A moment hierarchy for spins 3/2 on a truncated octahedron

All 24 sites have spin s = 3/2. H = Σ J Sᵢ·Sⱼ over 36 bonds:
J = 1 on the path 1–2–…–24, 1–6, 1–16, 2–15, 3–12, 4–11, 5–8, 7–18, 9–20, 10–21, 13–22, 14–23, 17–24, 19–24
It has 2.8×10¹⁴ states and 48 site symmetries. Enclose its ground-state energy E₀.

Bounds are rounded outwards (lower ones down, upper ones up). Gaps and percentages come from the printed bounds.

Luttinger–Tisza. The matrix J has det(x − J) = (x + 3)(x + 1)³(x − 1)³(x − 3)(x² − 3)²(x² + 2x − 1)³(x² − 2x − 1)³. Its lowest eigenvalue is −3, so J + μ ⪰ 0 for μ = 3. Then H + ½Σ μSᵢ² is a sum of squares, and E₀ ≥ −½Σ μ s(s+1) = −½(24×3×3.75) ≥ −135.000. With s² instead, unentangled states have ⟨H⟩ ≥ −81.000.

Or split H into solvable pieces and their symmetry images, and add up the minima. S(A) sums the spins on the sites A:
  0.5 S₁·S(2,6,16) ≥ −0.5×(3/2)×(9/2 + 1) = −4.125 [24 images]
Pairs in several pieces get their full J: 2×0.5 = 1 on 1–2, 1–6 (and pairs equivalent by symmetry). So E₀ ≥ −24×4.125 = −99. Luttinger–Tisza's optimum would make 0.5 S₁·S(2,6,16) ≈ −5.6, below its minimum.

Matrix-product states of spin 0 keeping 10, 30, 100 and 300 multiplets (61 s) certify E₀ ≤ −91.781, −93.401, −93.880 and −93.942. From below, minimize ⟨H⟩ over moments that obey ⟨O†O⟩ ≥ 0 for O in a growing span of operators, and two commutator conditions that any ground state meets. Quadratics are Sᵢ·Sⱼ, Sᵢ×Sⱼ and the symmetric traceless tensors SᵢᵃSⱼᵇ (also with i = j). Gaps are relative to the best trial energy, −93.942:
  the identity and the 24 spins, which is Luttinger–Tisza with the best μ (12 moments, <0.1 s): E₀ ≥ −135.000, gap 44%
  + quadratics on the 36 bonds (103 moments, 0.1 s): E₀ ≥ −95.492, gap 1.6%
  + quadratics on 96 pairs within distance 2 (359 moments, 0.7 s): E₀ ≥ −94.916, gap 1.0%
  + quadratics on all 276 pairs (929 moments, 9 s): E₀ ≥ −94.425, gap 0.51%
  + ⟨[H, Sᵢ·Sⱼ×Sₖ]⟩ = 0 (929 moments, 7 s): E₀ ≥ −94.422, gap 0.51%
  + ⟨[O†, [H, O]]⟩ ≥ 0 (929 moments, 20 s): E₀ ≥ −94.338, gap 0.42%
  + Sᵢ(Sⱼ·Sₖ) and Sᵢ·Sⱼ×Sₖ on connected sites (2016 moments, 27 s): E₀ ≥ −94.038, gap 0.10%
So −3.9183 ≤ E₀/24 ≤ −3.9142. Entanglement gains at least −81 + 93.942 = 12.942, and the enclosure's width, 0.096, is 0.74% of that.

The quadratics gain 40.575 in reaching −94.425. That bound falls to −97.646 (8% of the gain lost) without Sᵢ·Sⱼ, falls to −114.413 (49% of the gain lost) without Sᵢ×Sⱼ and barely changes without the tensors.

Uncertified mean ⟨Sᵢ·Sⱼ⟩ in the last relaxation (trial state in brackets), for 216 of the 276 pairs:
  distance 1: −2.63 (−2.63) on 24 pairs like 1–2, −2.57 (−2.56) on 12 pairs like 1–6
  distance 2: 1.98 (1.98) on 48 pairs like 1–3, 2.13 (2.13) on 12 pairs like 1–15
  distance 3: −1.92 (−1.93) on 24 pairs like 1–4, −1.91 (−1.92) on 24 pairs like 1–8, −1.87 (−1.87) on 24 pairs like 1–12
  distance 4: 1.78 (1.80) on 12 pairs like 1–9
  distance 5: −1.78 (−1.79) on 24 pairs like 1–10
  distance 6: 1.75 (1.76) on 12 pairs like 1–21
The pieces' gap of 5.4% arises as the trial state's unrounded correlations give 0.5 S₁·S(2,6,16) ≈ −3.91 against −4.125.

With ⟨H⟩ at most the trial energy, quadratics and commutators certify that in any ground state ⟨Sᵢ·Sⱼ⟩, averaged over the 12 pairs like 1–6, is in [−2.65, −2.46], below the unentangled limit −2.25. Likewise S(S+1) ≤ 3.2, so the total spin is at most 1. As no loop is frustrated, Lieb–Mattis does better, and gives exactly 0.